One electron on the bare nuclei of phosphoric acid

The 8 nuclei of H₃O₄P are fixed by this idealized Z-matrix, in bohr and degrees:
O1
P2 O1 2.8
O3 P2 3 O1 116
O4 P2 3 O1 116 O3 −120
O5 P2 3 O1 116 O3 120
H6 O3 1.85 P2 111 O1 −60
H7 O4 1.85 P2 111 O1 −60
H8 O5 1.85 P2 111 O1 −60
One nonrelativistic electron in ℝ³ has H = −½Δ − Σ Zᵢ/rᵢ in atomic units. We enclose the deepest levels of this ion, H₃O₄P⁴⁹⁺.

Bounds are rounded outwards (lower ones down, upper ones up). Percentages come from the printed numbers.

Near a nucleus Z, the other 7 attract by Φ + U₁ + U₂ + …, where the multipole Uₗ has the angular mean square (Mₗrˡ)²/(2l+1), so M₁ is the field. Its 1s level should be near e = −Z²/2 − Φ. Distances are shown rounded, but all sums use them unrounded.
P2: Φ = 8/2.8 + 3×8/3 + 3×1/4.05 ≈ 11.598, so e ≈ −124.098. The fields, 1.0 from O1, 0.89 from O3, 0.89 from O4, 0.89 from O5 and 3 more, combine to M₁ = 0.186; M₂ = 0.156 and M₃ = 0.317.

Cutting space into disjoint balls and their exterior, with Neumann conditions, lowers every level. For a nucleus alone in a ball of radius d, the slopes of hydrogen's regular s and p solutions at Zd give floors, in units of Z²: P (d = 0.8) has its first two levels above −0.501×225 and −0.131×225; O (d = 0.6) has no level under −0.509×64; H (d = 0.5) has no level under −3.056. In O3's ball the others attract by at most Σ Z/(distance − 0.6) ≈ 8/4.32 + 15/2.4 + 2×8/4.07 + 1/1.25 + 1/5.73 + 1/4.51, which rounds up to 13.3. The exterior's potential is harmonic, so it is lowest on some ball's surface. For each ball, here are that attraction, the floors under its first two levels, and the floor under the potential on its surface.
ball | others | first | second | surface
O1 | 13.1 | −45.7 | – | −26.5
P2 | 15.9 | −128.7 | −45.4 | −34.7
O3, O4, O5 | 13.3 | −45.9 | – | −26.7
H6 (the worst H) | 15.3 | −18.4 | – | −17.3
So at most one level lies under ρ = −45.9, set by O3's first level, and the ground energy is at least −128.7, against −1250 for the united atom. The balls tried give no ρ a full hartree above the 1s levels of O, so those aren't enclosed.

With that count, Temple's lower bound lies about σ²/(−45.9 − e) under the energy of a trial function with variance σ². A plain 1s has σ² ≈ M₁²/Z² + 9M₂²/2Z⁴ + 45M₃²/Z⁶. The factor 1 + Σ Uₗ(1/(lZ²) + r/((l+1)Z)), over l ≤ L, cancels those multipoles and gains about 9M₁²/4Z⁴ + 15M₂²/2Z⁶ + 525M₃²/8Z⁸.
P2: σ² ≈ 0.186²/225 + 0.156²/11250 + 0.317²/253125 ≈ 0.00016, and with every remainder bounded it is at most 0.00016, costing 0.00016/78.2 = 2.0×10⁻⁶. Polarizing gains 1.5×10⁻⁶ + 1.6×10⁻⁸ + 2.6×10⁻⁹, and leaves σ² ≤ 2.6×10⁻⁶, 4.0×10⁻⁷, 1.7×10⁻⁹ for L = 1, 2, 3.

Temple's and Ritz's bounds take 80 ms of interval arithmetic. The table has the level's enclosure without polarization, its widths before rounding as L grows, and the best enclosure.
level | near | L=0 | widths at L=1, 2, 3 | best | width/Φ
1 | P2 | [−124.0979334, −124.0979313] | 3×10⁻⁸, 5×10⁻⁹, 3×10⁻¹¹ | [−124.097932934, −124.097932933] | 9×10⁻⁹%

To more digits P2's e is in [−124.0979314, −124.0979313], so level 1 lies between 1.53×10⁻⁶ and 1.64×10⁻⁶ below it. The balls' −128.7 was 3.7% too low.